A four-state model of the dipole moment μ_z of 4-pyrone, bounded by hand

4-Pyrone, C₅H₄O₂, is the planar ring O–CH–CH–C(O)–CH–CH, numbered 1 to 6 in that order, with O7 on C4. The ring atoms lie on a circle in the yz plane, with z pointing from its centre to O1 and numbers increasing from +z towards +y, and outside bonds are radial. Its bonds, and their symmetric copies, are O1–C2 = 1.34, C2–C3 = 1.36, C3–C4 = 1.47, C4–O7 = 1.23 and C–H = 1.09 Å. Take the Coulomb Hamiltonian Ĥ of 8 π electrons (42 more are frozen) in 7 orbitals: π₁² π₂² π₃² π₄² of Hartree–Fock (RHF) in cc-pVDZ, and the 3 virtual π combinations closest to the STO-3G space. A is the dipole moment μ_z, Σqz over all charges q, about the centre of nuclear charge (in D).

Keep only the RHF determinant Φ and the normalized parts π₃² → π₆² of ĤΦ, π₄ → π₅ of AΦ and π₄² → π₅² of ĤΦ. In that order, rounding defines a finite model. With rows separated by semicolons, the energy above Φ's, in 0.01 Eh, is
H = [0, 8, 0, 7; 8, 75, 0, 0; 0, 0, 37, −2; 7, 0, −2, 65],
and A = 4.361 + 0.1B, with
B = [0, 0, 64, 0; 0, 7, 0, 0; 64, 0, −8, 64; 0, 0, 64, −17].
Enclose ⟨B⟩ in the lowest eigenvector ψ of H, whose eigenvalue is E₀. Bounds are rounded outwards.

The bounds on s² and 2sΔ, and the second proof's energy U, are rounded up before they are used. Widths and the percentage come from the printed numbers.

Without its first row and column, H has Gershgorin discs that start at 75, 37 − 2 = 35 and 65 − 2 = 63. By interlacing, its second eigenvalue is at least β = 35. The discs of B give −136 ≤ B ≤ 120. A trial vector with mean energy U and variance σ² is within an angle of ψ whose sine s obeys s² ≤ σ²/(σ² + (β − U)²). If B has mean b and variance Δ² in it, splitting ψ along and across it gives b − 2sΔ − s²(b + 136) ≤ ⟨B⟩ ≤ b + 2sΔ + s²(120 − b).

Φ itself has U = b = 0, σ² = 8² + 7² = 113 and Δ² = 64² = 4096. So s² ≤ 113/(113 + 35²) ≈ 0.0845, 2sΔ ≤ 37.3, and ⟨B⟩ lies in [−49, 48].

First-order perturbation theory gives (1, −8/75, 0/37, −7/65), and 20 times that rounds to v = (20, −2, 0, −2). Then v·v = 408, Hv = (−30, 10, 4, 10) and Bv = (0, −14, 1152, 34), so U = −640/408 ≈ −1.568627, σ² = 1116/408 − U² ≈ 0.27470, b = −40/408 ≈ −0.098 and Δ² = 1328456/408 − b² ≈ 3256. So s² ≤ 0.27470/(0.27470 + 36.569²) ≈ 0.000206, 2sΔ ≤ 1.64, and ⟨B⟩ lies in [−1.8, 1.6].

Correcting each entry but the first by its residual over H_ii − U gives (20, −2 − 6.9/76.6, −4/38.6, −2 − 6.9/66.6), and 5 times that rounds to v = (100, −10, −1, −11). Then v·v = 10222, Hv = (−157, 50, −15, −13) and Bv = (−64, −70, 5704, 123), so U = −16042/10222 ≈ −1.569360, σ² = 27543/10222 − U² ≈ 0.23159, b = −12757/10222 ≈ −1.248 and Δ² = 32559741/10222 − b² ≈ 3184. So s² ≤ 0.23159/(0.23159 + 36.569²) ≈ 0.000174, 2sΔ ≤ 1.49, and ⟨B⟩ lies in [−2.8, 0.3].

A second proof needs no gap. If H + λB − L is positive, its mean in ψ gives λ⟨B⟩ ≥ L − E₀ ≥ L − U, with U = −1.5693 from the last v. Each L is just under the lowest eigenvalue of H + λB, found numerically, at the best of 12 round λ of each sign. For λ = 0.005 and L = −1.5788 that matrix is [1.5788, 8, 0.32, 7; 8, 76.6138, 0, 0; 0.32, 0, 38.5388, −1.68; 7, 0, −1.68, 66.4938]. Eliminating from the last row up, exactly but shown rounded, leaves [0.84189, 8, 0.49686; 8, 76.6138, 0; 0.49686, 0, 38.49635], then [0.83548, 8; 8, 76.6138], and finally 0.83548 − 8²/76.6138 ≈ 0.0001. All pivots are positive, so ⟨B⟩ ≥ (−1.5788 + 1.5693)/0.005 = −1.9.

For λ = −0.005 and L = −1.5715 that matrix is [1.5715, 8, −0.32, 7; 8, 76.5365, 0, 0; −0.32, 0, 38.6115, −2.32; 7, 0, −2.32, 66.6565]. Eliminating from the last row up, exactly but shown rounded, leaves [0.83639, 8, −0.07636; 8, 76.5365, 0; −0.07636, 0, 38.53075], then [0.83624, 8; 8, 76.5365], and finally 0.83624 − 8²/76.5365 ≈ 3×10⁻⁵. All pivots are positive, so ⟨B⟩ ≤ (−1.5715 + 1.5693)/(−0.005) = 0.44.

The overlap of the first proof's intervals is 1.1 times narrower than the second's interval. Together they put ⟨B⟩ in [−1.8, 0.3], and this model's ⟨A⟩ in [4.181, 4.391] D. Diagonalization (uncertified) gives E₀ = −1.5730, a second eigenvalue of 36.9 against β = 35, and ⟨B⟩ = −0.722, of whose size the width is 291%. With all ¹A₁ states of these orbitals, ⟨A⟩ would be 3.32; the bounds cover neither the truncation nor the rounding.